Building a superpotential for an attractive power law, one function at a time

In the continuum in three dimensions, H = −∇² + V(r) (ħ = 1, mass ½), with V(r) = −1/r^(2/3). Bound the lowest level E with ℓ = 0 and with ℓ = 1 by factorizing H. Errors are relative to the binding energy.

Bounds are rounded outwards (lower ones down, upper ones up). Errors come from the printed numbers, unless stated otherwise.

For ℓ = 0 and any φ(r), let A = d/dr − 1/r + φ. On reduced radial functions H = A†A + L, where L = V + φ′ + 2φ/r − φ², so E ≥ inf L (Barta), as A†A ≥ 0. If the solution of Au = 0 has a finite norm and energy, it gives the upper bound ⟨L⟩. Maximizing inf L is a convex problem. Of 28 candidate terms, each step adds the one that does best and can be rounded and proved in interval arithmetic, with near ties going to the shorter formula. A few of the others, picked by rank, are compared with it, using unrounded and uncertified optima. The tables give each step's bounds, L at a few radii, and the time to round and prove the lower bound. Errors are measured from the middle of the node count's interval.

1. Alone, a constant leaves an error of 8.3%. Using 1/(10 + r) instead would make it 2.2 times as large, and using e^(−0.1r) instead would make it 2.5 times as large. With φ = 0.44, L = 0.88/r − 1/r^(2/3) − 0.1936 ≥ −0.385, tightest at r ≈ 2.3. Here u = r exp(−0.44r).
2. Adding 1/(2 + r) removes 94% of the error. That gain would be 93% as large with e^(−0.5r), 73% with r e^(−0.01r²) and under 1% with 1/r. With φ = 0.534 − 0.538/(2 + r), L = 1.068/r − 1/r^(2/3) − 0.285156 − 1.076/(r(2 + r)) + 0.574584/(2 + r) + 0.248556/(2 + r)² ≥ −0.3573, tightest at r ≈ 1.2 and 4.4. Here u = r (2 + r)^(0.538) exp(−0.534r).
3. Adding r/(1 + r²) removes 72% of the error. That gain would be 81% as large with r e^(−r), 23% with e^(−0.5r) and under 1% with 1/r. With φ = 0.5397 − 0.65/(2 + r) + 0.0472r/(1 + r²), L = 1.0794/r − 1/r^(2/3) − 0.29127609 − 1.3/(r(2 + r)) + 0.70161/(2 + r) + 0.1416/(1 + r²) − 0.05094768r/(1 + r²) + 0.2275/(2 + r)² + 0.06136r/((2 + r)(1 + r²)) − 0.09662784r²/(1 + r²)² ≥ −0.35591, tightest at r ≈ 0.45, 1.7 and 5.0.

A validated node count gives −0.35538270 < E < −0.35538269.
step | lower | error | upper | error | L(0.4) | L(1.6) | L(3.1) | L(5.3) | L(10) | time
1 | −0.385 | 8.3% | −0.3530 | 0.67% | 0.164 | −0.375 | −0.380 | −0.357 | −0.321 | 6 ms
2 | −0.3573 | 0.54% | −0.355346 | 0.010% | −0.2954 | −0.3567 | −0.3568 | −0.3570 | −0.3532 | 20 ms
3 | −0.35591 | 0.15% | −0.3553799 | 0.00079% | −0.35530 | −0.35588 | −0.35562 | −0.35589 | −0.35365 | 50 ms

Refitting without one term multiplies the final unrounded error by 270 (a constant), 18 (1/(2 + r)) and 3.5 (r/(1 + r²)). At step 3 the dual optimum (uncertified), the lowest-energy distribution that these terms can't rule out, puts probabilities 0.02, 0.45 and 0.53 at r ≈ 0.445, 1.68 and 5.02. Its ⟨r⟩ ≈ 3.43 and ⟨V⟩ ≈ −0.534 compare with the true 3.42 and −0.533.

For ℓ = 1, L = V + φ′ + 4φ/r − φ².

1. Alone, a constant leaves an error of 4.3%. Using 1/(20 + r) instead would make it 2.6 times as large, and using e^(−0.05r) instead would make it 3.1 times as large. With φ = 0.3, L = 1.2/r − 1/r^(2/3) − 0.09 ≥ −0.1929, tightest at r ≈ 5.8. Here u = r² exp(−0.3r).
2. Adding 1/(5 + r) removes 97% of the error. That gain would be 95% as large with e^(−0.2r). With φ = 0.384 − 0.977/(5 + r), L = 1.536/r − 1/r^(2/3) − 0.147456 − 3.908/(r(5 + r)) + 0.750336/(5 + r) + 0.022471/(5 + r)² ≥ −0.18524, tightest at r ≈ 3.9 and 10. Here u = r² (5 + r)^(0.977) exp(−0.384r).
3. Adding r e^(−0.04r²) removes 50% of the error. That gain would be 58% as large with r/√(4 + r²). With φ = 0.387 − 1.025/(5 + r) + 0.000774r e^(−0.04r²), L = 1.548/r − 1/r^(2/3) − 0.149769 + 0.00387e^(−0.04r²) − 0.000599076r e^(−0.04r²) − 0.00006192r²e^(−0.04r²) − 4.1/(r(5 + r)) + 0.79335/(5 + r) − 0.000000599076r²e^(−0.08r²) + 0.0015867r e^(−0.04r²)/(5 + r) − 0.025625/(5 + r)² ≥ −0.18513, tightest at r ≈ 3.1 and 7.4.

A validated node count gives −0.185017906 < E < −0.185017905.
step | lower | error | upper | error | L(2) | L(4.7) | L(7.6) | L(11) | L(20) | time
1 | −0.1929 | 4.3% | −0.18448 | 0.29% | −0.1200 | −0.1911 | −0.1908 | −0.1831 | −0.1657 | 8 ms
2 | −0.18524 | 0.12% | −0.1850157 | 0.0012% | −0.18091 | −0.18517 | −0.18517 | −0.18522 | −0.18414 | 30 ms
3 | −0.18513 | 0.061% | −0.18501702 | 0.00048% | −0.18332 | −0.18503 | −0.18512 | −0.18511 | −0.18460 | 70 ms

At step 3 the dual optimum (uncertified), the lowest-energy distribution that these terms can't rule out, puts probabilities 0.151, 0.624 and 0.225 at r ≈ 3.04, 7.37 and 12.8. Its ⟨r⟩ ≈ 7.94 and ⟨V⟩ ≈ −0.278 compare with the true 8.02 and −0.278.

These factorizations alone put the excitation energy between 0.17024 and 0.17090.